Relaxation rate of a birth–death process with stimulated and spontaneous emission

A count n = 0, 1, 2, … rises by one at rate b(n) = 3(n + 1) (stimulated and spontaneous emission) and falls by one at rate d(n) = n + 0.02n(n − 1)(n − 2) (decay + three-body loss). Bound the generator's gap Δ, with no cut-off on n.

Bounds are rounded outwards (lower ones down, upper ones up), and the constant B in Hardy's inequality is rounded up. Percentages come from the printed bounds.

For any observable f, the differences f(n+1) − f(n) decay under a tridiagonal matrix whose row n is −d(n), a(n) = b(n) + d(n+1), −b(n+1). Constants drop out, so its lowest level is Δ. A positive trial vector with successive ratios v(n) gives Chen's Barta-type bound Δ ≥ inf κ(n), κ = a(n) − d(n)/v(n−1) − b(n+1)v(n).
With v = 1, κ = 0.06n² − 0.06n − 2, and runs −2, −2, −1.88, −1.64, −1.28, −0.8, …. Its least value is at n = 0, and gives no bound.

From π(n+1)/π(n) = b(n)/d(n+1), the equilibrium π runs 0.000070, 0.00021, 0.00063, 0.0018, 0.0049, 0.012, 0.025, 0.048, 0.078, 0.110, 0.135, 0.145, 0.136, 0.112, 0.081, 0.053, 0.030, 0.016, 0.0073, 0.0031, …, with median 11. Hardy's inequality gives Δ ≥ 1/(4B), where B is the largest product of a tail's probability and the resistance Σ1/(πb) between it and the median. From the unrounded π, the largest on each side are 0.00007047 × 5761 for n ≤ 0 and 0.3043 × 0.3808 for n ≥ 13. So Δ ≥ 1/(4 × 0.406) ≥ 0.615.

To force κ ≥ x, take p(n) = b(n+1)v(n) from the pivots p(n) = a(n) − x − b(n)d(n)/p(n−1):
n | b | d | a | p at x = 1.96, rounded down | at 1.97, up
0 | 3 | 0 | 4 | 2.04 | 2.03
1 | 6 | 1 | 8 | 3.098 | 3.075
2 | 9 | 2 | 12.12 | 4.349 | 4.297
3 | 12 | 3.12 | 16.48 | 5.911 | 5.797
4 | 15 | 4.48 | 21.2 | 7.871 | 7.638
5 | 18 | 6.2 | 26.4 | 10.26 | 9.819
6 | 21 | 8.4 | 32.2 | 13.04 | 12.27
7 | 24 | 11.2 | 38.72 | 16.14 | 14.85
8 | 27 | 14.72 | 46.08 | 19.49 | 17.35
9 | 30 | 19.08 | 54.4 | 23.07 | 19.44
10 | 33 | 24.4 | 63.8 | 26.93 | 20.42
11 | 36 | 30.8 | 74.4 | 31.26 | 18.14
12 | 39 | 38.4 | 86.32 | 36.45 | 1.793
13 | 42 | 47.32 | 99.68 | 43.19 | −1010
14 | 45 | 57.68 | 114.6 | 52.54 | –
15 | 48 | 69.6 | 131.2 | – | –
As p(14) ≥ b(15), continue with v = 1. Then κ(15 + j) − 1.96 ≥ 0.06j² + 1.74j + 8.64 ≥ 0, so Δ ≥ 1.96. The pivot −1010 shows that a finite block has a level at or below 1.97, so Δ ≤ 1.97.

The same two tests, with x optimized:
pivots kept | tail v | Δ ≥ | Δ ≤ | width over the best upper bound | seconds
3 | 1 | none | 2.40 | – | 0.04
6 | 1 | none | 2.049 | – | 0.04
9 | 1 | 0.646 | 1.991 | 68% | 0.03
12 | 1 | 1.919 | 1.9728 | 2.7% | 0.03
15 | 1 | 1.9622 | 1.9661 | 0.20% | 0.04
18 | 1 | 1.96400 | 1.96430 | 0.015% | 0.04
21 | 1 | 1.96409 | 1.96411 | 0.0010% | 0.04

So 1.96409 ≤ Δ ≤ 1.96411, a width of 0.0010% of the upper bound. Hardy reaches 31% of that bound. The test function n has ⟨b⟩/Var n ≈ 36.4/7.72, about 2.40 times that bound (uncertified).